Freezing one spin at a time: a lower bound for a 13-site piece of the square lattice in the attractive Hubbard model

The sites, with one orbital each, lie on a square grid:

 1   2   3
 4   5   6   7
 8   9      10
    11  12  13

The 16 nearest-neighbour bonds are 1–2–3, 4–5–6–7, 8–9, 11–12–13, 1–4, 2–5, 3–6, 4–8, 5–9, 7–10, 9–11 and 10–13. The Hamiltonian is H = −Σ tᵢⱼhᵢⱼ + U Σ nᵢ↑nᵢ↓, where hᵢⱼ = Σσ (c†ᵢσ cⱼσ + h.c.) hops along a bond. The hopping tᵢⱼ is −0.2 on the diagonals 1–5, 2–4, 2–6, 3–5, 3–7, 4–9, 5–8, 6–9, 6–10, 8–11, 9–12 and 10–12, and 1 on the other bonds, with U = −4.

We bound E₀, the lowest energy of this finite lattice model with 12 electrons, from below using only 13×13 matrices.

Bounds are rounded outwards (lower ones down, upper ones up), unless marked “about”. Gaps and percentages come from the printed numbers.

The one-electron levels are −2.367, −1.685, −1.604, −1.200, −1.134, −0.464, −0.260, −0.075, 0.800, 1.024, 1.868, 1.927 and 3.168, so 12 free electrons close a shell below a gap of 0.204. Minimizing the one-body part and the interaction separately gives about −40.91. From above, the best determinant found gives −31.119 and a matrix-product state of bond dimension 200 gives E₀ ≤ −32.234, a correlation energy of 1.115.

Every multiplet has a state with six electrons of each spin. Write H = H↑ + H↓, where H↑ has the up spins' one-body terms and half of the interaction. The down electrons don't move in H↑ (a Falicov–Kimball model), so its minimum is found by freezing them on six sites, lowering those by 2, and filling the lowest six levels. H↓ has the same minimum. There are 1,716 patterns, in 878 symmetry classes, and all were bounded in interval arithmetic in 0.03 s. These are the lowest eight and the highest two. A bond is cut if just one of its ends holds a frozen electron.

frozen on | equivalent patterns | nearest-neighbour bonds cut | moving electrons there | energy ≥
{2, 4, 6, 9, 10, 12} | 1 | 16 | 4.84 | −16.9237
{2, 4, 6, 9, 10, 11} | 2 | 14 | 4.77 | −16.6264
{2, 4, 6, 9, 10, 13} | 2 | 14 | 4.75 | −16.5808
{3, 4, 6, 9, 10, 12} | 2 | 13 | 4.76 | −16.5291
{2, 4, 6, 7, 9, 13} | 2 | 14 | 4.82 | −16.5083
{1, 2, 6, 9, 10, 12} | 2 | 13 | 4.72 | −16.5025
{2, 4, 7, 9, 10, 12} | 2 | 13 | 4.71 | −16.4874
{2, 4, 5, 6, 10, 12} | 2 | 11 | 4.68 | −16.4423
{1, 4, 7, 8, 10, 13} | 2 | 5 | 4.27 | −15.3217
{1, 2, 3, 4, 7, 8} | 2 | 6 | 4.36 | −15.3089

With {2, 4, 6, 9, 10, 12} frozen, the filled levels are −3.535, −2.916, −2.876, −2.614, −2.530 and −2.452, and the next is −0.302. No pattern cuts more than its 16 bonds. Before rounding, the filled levels add up to the table's first energy, so E₀ ≥ 2×(−16.9237) = −33.8474. That closes 81% of the distance from −40.91 to the upper bound and leaves 145% of the correlation energy.

Nothing yet makes the frozen and the moving electrons share one density, as the two spins do at Sᶻ = 0 in any multiplet. Adding Σ wᵢ(nᵢ↑ − nᵢ↓) to H↑ and subtracting it from H↓ leaves H unchanged, and keeps the halves mirror images. A moving electron now pays wᵢ and a frozen one −wᵢ. The table gives mean densities per spin and site for the pattern above, each rounded on its own, and tuned values of w, with w₁ = 0.

equivalent sites | frozen | moving | trial state | w
1 | 0 | 0.16 | 0.28 | 0
2, 4 | 1 | 0.81 | 0.68 | −0.32
3, 8 | 0 | 0.14 | 0.23 | −0.03
5 | 0 | 0.19 | 0.29 | −0.2
6, 9 | 1 | 0.80 | 0.70 | −0.32
7, 11 | 0 | 0.18 | 0.30 | −0.14
10, 12 | 1 | 0.81 | 0.66 | −0.45
13 | 0 | 0.18 | 0.30 | −0.11

lowest patterns now | bonds cut | filled levels' sum ≥ | Σw over the pattern | energy ≥
{2, 4, 6, 9, 10, 12} | 16 | −18.8170 | −2.18 | −16.6370
{3, 5, 7, 8, 11, 13} | 14 | −17.2863 | −0.65 | −16.6363
{1, 3, 5, 7, 11, 13} | 14 | −17.2562 | −0.62 | −16.6362
{1, 3, 5, 7, 8, 13} | 14 | −17.1454 | −0.51 | −16.6354
{1, 3, 5, 7, 8, 11} | 14 | −17.1750 | −0.54 | −16.6350
{1, 3, 5, 8, 10, 11} | 14 | −17.4215 | −0.85 | −16.5715

So E₀ ≥ 2×(−16.6370) = −33.2740, and the gap shrinks by 36%, to 93% of the correlation energy. For other U and electron numbers N the same steps give:

U | N | a lowest pattern at w = 0 | bonds cut | E₀ ≥ | with tuned w | E₀ ≤ (determinant)
0.5 | 12 | {3, 5, 7, 8, 11, 13} | 14 | −15.893 | −15.606 | −15.450
2 | 12 | {1, 3, 5, 7, 8, 11} | 14 | −13.399 | −12.879 | −11.532
4 | 12 | {1, 3, 5, 7, 8, 11} | 14 | −11.087 | −10.466 | −7.734
8 | 12 | {1, 3, 7, 8, 11, 13} | 12 | −8.574 | −8.000 | −4.940
16 | 12 | {1, 7, 8, 10, 11, 13} | 8 | −6.763 | −6.227 | −3.675
−4 | 6 | {2, 6, 9} | 9 | −17.637 | −17.438 | −15.983
−4 | 8 | {2, 6, 9, 13} | 11 | −23.154 | −22.886 | −20.965
−4 | 10 | {2, 4, 6, 9, 13} | 14 | −28.600 | −28.185 | −26.127
−4 | 14 | {1, 3, 5, 7, 8, 11, 13} | 16 | −37.677 | −37.569 | −34.987
−4 | 16 | {1, 3, 5, 7, 8, 9, 10, 12} | 13 | −41.346 | −41.135 | −38.556
−4 | 18 | {2, 3, 4, 5, 7, 8, 10, 11, 12} | 10 | −44.630 | −44.388 | −41.975